The minimal polynomial of three Pauli strings on four qubits

Each site has a spin ½ with Pauli matrices X, Y, Z, and a string is a product of these. Without writing a matrix, find the lowest eigenvalue E₀ of
  (a) H = −X₁Z₂ + Z₁Z₃ − 2Z₂Z₄
  (b) H = −X₁Z₂ + Z₁Z₃ − Z₂Z₄
  (c) H = −X₁Z₂ + 3Z₁Z₃ + 3Z₂Z₄
  (d) H = X₁Z₂ + 2Z₁Z₃ + 2Z₂Z₄

(a) In H², only commuting pairs leave cross terms:
  2(−X₁Z₂)(−2Z₂Z₄) = 4X₁Z₄
  2(Z₁Z₃)(−2Z₂Z₄) = −4Z₁Z₂Z₃Z₄
Multiplying on,
  H² = 6 + 4X₁Z₄ − 4Z₁Z₂Z₃Z₄
  H³ = −14X₁Z₂ + 14Z₁Z₃ − 20Z₂Z₄
  H⁴ = 68 + 48X₁Z₄ − 48Z₁Z₂Z₃Z₄

Try H⁴ = a + bH + cH² + dH³. Four of the coefficients require
  X₁Z₄: 4c = 48
  constant: a + 6c = 68
  X₁Z₂: −b − 14d = 0
  Z₂Z₄: −2b − 20d = 0
The only solution is a = −4, b = 0, c = 12, d = 0, and it fits every string. No lower degree works, so the eigenvalues are exactly the roots of x⁴ − 12x² + 4 = (x² − 4x + 2)(x² + 4x + 2). The factor x² + 4x + 2 first vanishes at −2 − √2 ≈ −3.41 and x² − 4x + 2 first vanishes at 2 − √2 ≈ 0.59. The lowest root is −2 − √2 ≈ −3.4142.

Dividing out that root leaves q(x) = x³ + (−2 − √2)x² + (−6 + 4√2)x + 4 − 2√2, with q(E₀) = −32 − 32√2, and the projector on the lowest level is
  q(H)/q(E₀) = (1/4)[1 + (√2/2)X₁Z₂ − (√2/2)Z₁Z₃ + Z₂Z₄ + (√2/2)X₁Z₄ − (√2/2)Z₁Z₂Z₃Z₄].
Its trace is 16·(1/4) = 4, the number of ground states, and each coefficient in the bracket is that string's mean over them. As a check, ⟨H⟩ = −√2/2 − √2/2 − 2 = −2 − √2.

(b) The cross terms are
  2(−X₁Z₂)(−Z₂Z₄) = 2X₁Z₄
  2(Z₁Z₃)(−Z₂Z₄) = −2Z₁Z₂Z₃Z₄
Multiplying on,
  H² = 3 + 2X₁Z₄ − 2Z₁Z₂Z₃Z₄
  H³ = −5X₁Z₂ + 5Z₁Z₃ − 7Z₂Z₄
  H⁴ = 17 + 12X₁Z₄ − 12Z₁Z₂Z₃Z₄

Try H⁴ = a + bH + cH² + dH³. Four of the coefficients require
  X₁Z₄: 2c = 12
  constant: a + 3c = 17
  X₁Z₂: −b − 5d = 0
  Z₂Z₄: −b − 7d = 0
The only solution is a = −1, b = 0, c = 6, d = 0, which fits every string and gives x⁴ − 6x² + 1 = (x² − 2x − 1)(x² + 2x − 1). The factor x² + 2x − 1 first vanishes at −1 − √2 ≈ −2.41 and x² − 2x − 1 first vanishes at 1 − √2 ≈ −0.41. The lowest root is −1 − √2 ≈ −2.4142.

Now q(x) = x³ + (−1 − √2)x² + (−3 + 2√2)x − 1 + √2, with q(E₀) = −16 − 8√2, and
  q(H)/q(E₀) = (1/4)[1 + (√2/2)X₁Z₂ − (√2/2)Z₁Z₃ + Z₂Z₄ + (√2/2)X₁Z₄ − (√2/2)Z₁Z₂Z₃Z₄].
Its trace is 16·(1/4) = 4. As a check, ⟨H⟩ = −√2/2 − √2/2 − 1 = −1 − √2.

(c) The cross terms are
  2(−X₁Z₂)(3Z₂Z₄) = −6X₁Z₄
  2(3Z₁Z₃)(3Z₂Z₄) = 18Z₁Z₂Z₃Z₄
Multiplying on,
  H² = 19 − 6X₁Z₄ + 18Z₁Z₂Z₃Z₄
  H³ = −37X₁Z₂ + 111Z₁Z₃ + 117Z₂Z₄
  H⁴ = 721 − 228X₁Z₄ + 684Z₁Z₂Z₃Z₄

Try H⁴ = a + bH + cH² + dH³. Four of the coefficients require
  X₁Z₄: −6c = −228
  constant: a + 19c = 721
  X₁Z₂: −b − 37d = 0
  Z₂Z₄: 3b + 117d = 0
The only solution is a = −1, b = 0, c = 38, d = 0, which fits every string and gives x⁴ − 38x² + 1 = (x² − 6x − 1)(x² + 6x − 1). The factor x² + 6x − 1 first vanishes at −3 − √10 ≈ −6.16 and x² − 6x − 1 first vanishes at 3 − √10 ≈ −0.16. The lowest root is −3 − √10 ≈ −6.1623.

Now q(x) = x³ + (−3 − √10)x² + (−19 + 6√10)x − 3 + √10, with q(E₀) = −240 − 72√10, and
  q(H)/q(E₀) = (1/4)[1 + (√10/10)X₁Z₂ − (3√10/10)Z₁Z₃ − Z₂Z₄ − (√10/10)X₁Z₄ + (3√10/10)Z₁Z₂Z₃Z₄].
Its trace is 16·(1/4) = 4. As a check, ⟨H⟩ = −√10/10 + 3·(−3√10/10) + 3·(−1) = −3 − √10.

(d) The cross terms are
  2(X₁Z₂)(2Z₂Z₄) = 4X₁Z₄
  2(2Z₁Z₃)(2Z₂Z₄) = 8Z₁Z₂Z₃Z₄
Multiplying on,
  H² = 9 + 4X₁Z₄ + 8Z₁Z₂Z₃Z₄
  H³ = 17X₁Z₂ + 34Z₁Z₃ + 38Z₂Z₄
  H⁴ = 161 + 72X₁Z₄ + 144Z₁Z₂Z₃Z₄

Try H⁴ = a + bH + cH² + dH³. Four of the coefficients require
  X₁Z₄: 4c = 72
  constant: a + 9c = 161
  X₁Z₂: b + 17d = 0
  Z₂Z₄: 2b + 38d = 0
The only solution is a = −1, b = 0, c = 18, d = 0, which fits every string and gives x⁴ − 18x² + 1 = (x² − 4x − 1)(x² + 4x − 1). The factor x² + 4x − 1 first vanishes at −2 − √5 ≈ −4.24 and x² − 4x − 1 first vanishes at 2 − √5 ≈ −0.24. The lowest root is −2 − √5 ≈ −4.2361.

Now q(x) = x³ + (−2 − √5)x² + (−9 + 4√5)x − 2 + √5, with q(E₀) = −80 − 32√5, and
  q(H)/q(E₀) = (1/4)[1 − (√5/5)X₁Z₂ − (2√5/5)Z₁Z₃ − Z₂Z₄ + (√5/5)X₁Z₄ + (2√5/5)Z₁Z₂Z₃Z₄].
Its trace is 16·(1/4) = 4. As a check, ⟨H⟩ = −√5/5 + 2·(−2√5/5) + 2·(−1) = −2 − √5.